Two-sided bounds for a Dirac particle in the soft-core Coulomb potential

In the continuum in three dimensions (ħ = c = 1, unit mass), the radial Dirac equations are G′ + κG/r = (1 + E − V)F and F′ − κF/r = (1 − E + V)G, with V = −0.4/√(r² + 4). Bound the lowest level above −1 for κ = −1 (1s1/2), κ = −2 (2p3/2) and κ = 1 (2p1/2). Errors are relative to the binding energy 1 − E.

Bounds are rounded outwards (lower ones down, upper ones up). Errors come from the printed numbers.

Eliminating F shows that Q = ∫[(G′ + κG/r)²/(1 + E − V) + (1 − E + V)G²] dr vanishes on an eigenfunction. Its denominator is positive for E > −1, as V ≤ 0. Completing the square with any guess y(r) for −F/G gives Q ≥ ∫(1 + y²)(L − E)G² dr, where L = V + (1 − y² + y′ − 2κy/r)/(1 + y²). So E ≥ inf L. Since Q falls as E rises, any G with Q < 0 at a trial energy under 1 puts a level below it (Talman's minimax). Averages are taken in G². From a simple start, and with coefficients from convex optimization, each step adds the term that does best and can be rounded and proved in interval arithmetic, with near ties going to the shorter formula. A few of the others, picked by rank, are compared with it, using unrounded and uncertified optima. The tables give L at a few radii, the lower bound's error, and the time to round and prove it. Errors are measured from the middle of a validated node count's interval.

Take κ = −1 (1s1/2). As V ≥ −0.4/r, E ≥ √(1 − 0.4²) ≥ 0.9165 (72%).
1. With y = 0.14, L = V + (0.9804 + 0.28/r)/1.0196 ≥ 0.9406, tightest at r ≈ 3.7.
2. Adding e^(−0.5r) removes 85% of the error. That gain would be 92% as large with r/√(25 + r²) and 47% with r/(400 + r²). With y = 0.132 − 0.132e^(−0.5r), y′ + 2y/r = 0.264/r + 0.066(r − 4)e^(−0.5r)/r and L ≥ 0.9498, tightest at r ≈ 4.7.
3. Adding e^(−0.1r) removes 79% of the error. That gain would be 99.5% as large with r/(400 + r²) and 62% with 1/(2 + r). With y = 0.154 − 0.119e^(−0.5r) − 0.0348e^(−0.1r), y′ + 2y/r = 0.308/r + 0.0595(r − 4)e^(−0.5r)/r + 0.00348(r − 20)e^(−0.1r)/r and L ≥ 0.95106, tightest at r ≈ 2.1 and 6.9.
4. Adding r e^(−2r) removes 52% of the error. That gain would be 68% as large with r/(0.25 + r²) and 4.8% with 1/(2 + r). With y = 0.1545 − 0.115e^(−0.5r) − 0.0371e^(−0.1r) − 0.0255r e^(−2r), y′ + 2y/r = 0.309/r + 0.0575(r − 4)e^(−0.5r)/r + 0.00371(r − 20)e^(−0.1r)/r + 0.0255(2r − 3)e^(−2r) and L ≥ 0.95123, tightest at r ≈ 2.5 and 6.4.
A node count gives 0.95138928 < E < 0.95138929.
step | L(1) | L(2.8) | L(5.3) | L(8.9) | L(20) | error | time
1 | 1.0573 | 0.9434 | 0.9428 | 0.9486 | 0.9554 | 22% | 10 ms
2 | 0.9593 | 0.9506 | 0.9499 | 0.9523 | 0.9588 | 3.3% | 0.1 s
3 | 0.95561 | 0.95131 | 0.95121 | 0.95119 | 0.95157 | 0.68% | 0.2 s
4 | 0.95340 | 0.95126 | 0.95128 | 0.95138 | 0.95151 | 0.33% | 0.3 s
G = r e^(−0.24r) has ⟨V⟩ ≈ −0.0761226 and ⟨0.24²/(1.95229 − V)⟩ ≈ 0.0284060, whose sum is below −0.04771, so E ≤ 0.95229 (1.9%). G = r e^(−0.291√(r² + 9)) has ⟨V⟩ ≈ −0.077985993 and ⟨(0.291r/√(9 + r²))²/(1.9513931 − V)⟩ ≈ 0.029379043, whose sum is below −0.0486069, so E ≤ 0.9513931 (0.0078%). The Schrödinger equation gives about 0.951657, rest mass included, which these bounds exclude even without the node count.

Take κ = −2 (2p3/2). As V ≥ −0.4/r, E ≥ √(1 − (0.4/2)²) ≥ 0.9797 (8.4%).
1. With y = 0.096, L = V + (0.990784 + 0.384/r)/1.009216 ≥ 0.98054, tightest at r ≈ 11.
2. Adding r/√(25 + r²) removes 89% of the error. That gain would be 86% as large with e^(−0.2r). With y = 0.054 + 0.04185r/√(25 + r²), y′ + 4y/r = 0.216/r + 0.04185(125 + 4r²)/(25 + r²)^(3/2) and L ≥ 0.981188, tightest at r ≈ 5.1 and 13.
3. Adding r/√(4 + r²) removes 39% of the error. That gain would be 55% as large with r/(0.25 + r²). The constant drops out. With y = 0.03r/√(25 + r²) + 0.0654r/√(4 + r²), y′ + 4y/r = 0.03(125 + 4r²)/(25 + r²)^(3/2) + 0.2616(5 + r²)/(4 + r²)^(3/2) and L ≥ 0.981218, tightest at r ≈ 3.8 and 12.
A node count gives 0.981264681 < E < 0.981264682.
step | L(4) | L(7.6) | L(13) | L(19) | L(30) | error | time
1 | 0.98742 | 0.98090 | 0.98059 | 0.98083 | 0.98112 | 3.9% | 20 ms
2 | 0.981385 | 0.981230 | 0.981189 | 0.981221 | 0.981329 | 0.41% | 70 ms
3 | 0.981223 | 0.981267 | 0.981222 | 0.981288 | 0.981434 | 0.25% | 70 ms
G = r² e^(−0.18r) has ⟨V⟩ ≈ −0.03477094 and ⟨0.18²/(1.981302 − V)⟩ ≈ 0.01607205, whose sum is below −0.018698, so E ≤ 0.981302 (0.20%). G = r² e^(−0.19√(r² + 6.25)) has ⟨V⟩ ≈ −0.0356004687 and ⟨(0.19r/√(6.25 + r²))²/(1.9812651 − V)⟩ ≈ 0.0168655166, whose sum is below −0.0187349, so E ≤ 0.9812651 (0.0022%).

Take κ = 1 (2p1/2).
1. With y = −1.376/r + 0.09, y′ − 2y/r = 4.128/r² − 0.18/r and L ≥ 0.9794, tightest at r ≈ 10.
2. Adding r/(0.5 + r) removes 98% of the error. That gain would be 97% as large with r/(4 + r²). With y = −1.233/r − 0.5278 + 0.62615r/(0.5 + r), y′ − 2y/r = 3.699/r² + 1.0556/r − 1.2523(1 + 4r)/(1 + 2r)² and L ≥ 0.980838, tightest at r ≈ 1.2, 8.7 and ∞.
3. Adding r/(4 + r²) removes 96% of the error. That gain would be 94% as large with r/√(25 + r²). With y = −1.31/r − 0.2909 + 0.389178r/(0.5 + r) − 0.03758r/(4 + r²), y′ − 2y/r = 3.93/r² + 0.5818/r − 0.778356(1 + 4r)/(1 + 2r)² + 0.03758(4 + 3r²)/(4 + r²)² and L ≥ 0.9808673, tightest at r ≈ 13.
A node count gives 0.980868499 < E < 0.980868500.
step | L(3) | L(7.3) | L(12) | L(19) | L(30) | error | time
1 | 1.0007 | 0.9802 | 0.9796 | 0.9804 | 0.9814 | 7.7% | 50 ms
2 | 0.981387 | 0.980845 | 0.980848 | 0.980864 | 0.980868 | 0.16% | 0.2 s
3 | 0.9808946 | 0.9808677 | 0.9808673 | 0.9808674 | 0.9808677 | 0.0063% | 0.3 s
G = r² e^(−0.19r) has ⟨V⟩ ≈ −0.03657719 and ⟨(3/r − 0.19)²/(1.980888 − V)⟩ ≈ 0.01746478, whose sum is below −0.019112, so E ≤ 0.980888 (0.10%). G = r^2.11 e^(−0.199r) has ⟨V⟩ ≈ −0.0363829795 and ⟨(3.11/r − 0.199)²/(1.9808692 − V)⟩ ≈ 0.0172521267, whose sum is below −0.0191308, so E ≤ 0.9808692 (0.0037%).

Without the node counts, the best bounds above put E(−2) − E(−1) between 0.02982 and 0.03004, and E(1) − E(−2) between −0.000398 and −0.000348, which fixes the sign of this spin–orbit splitting.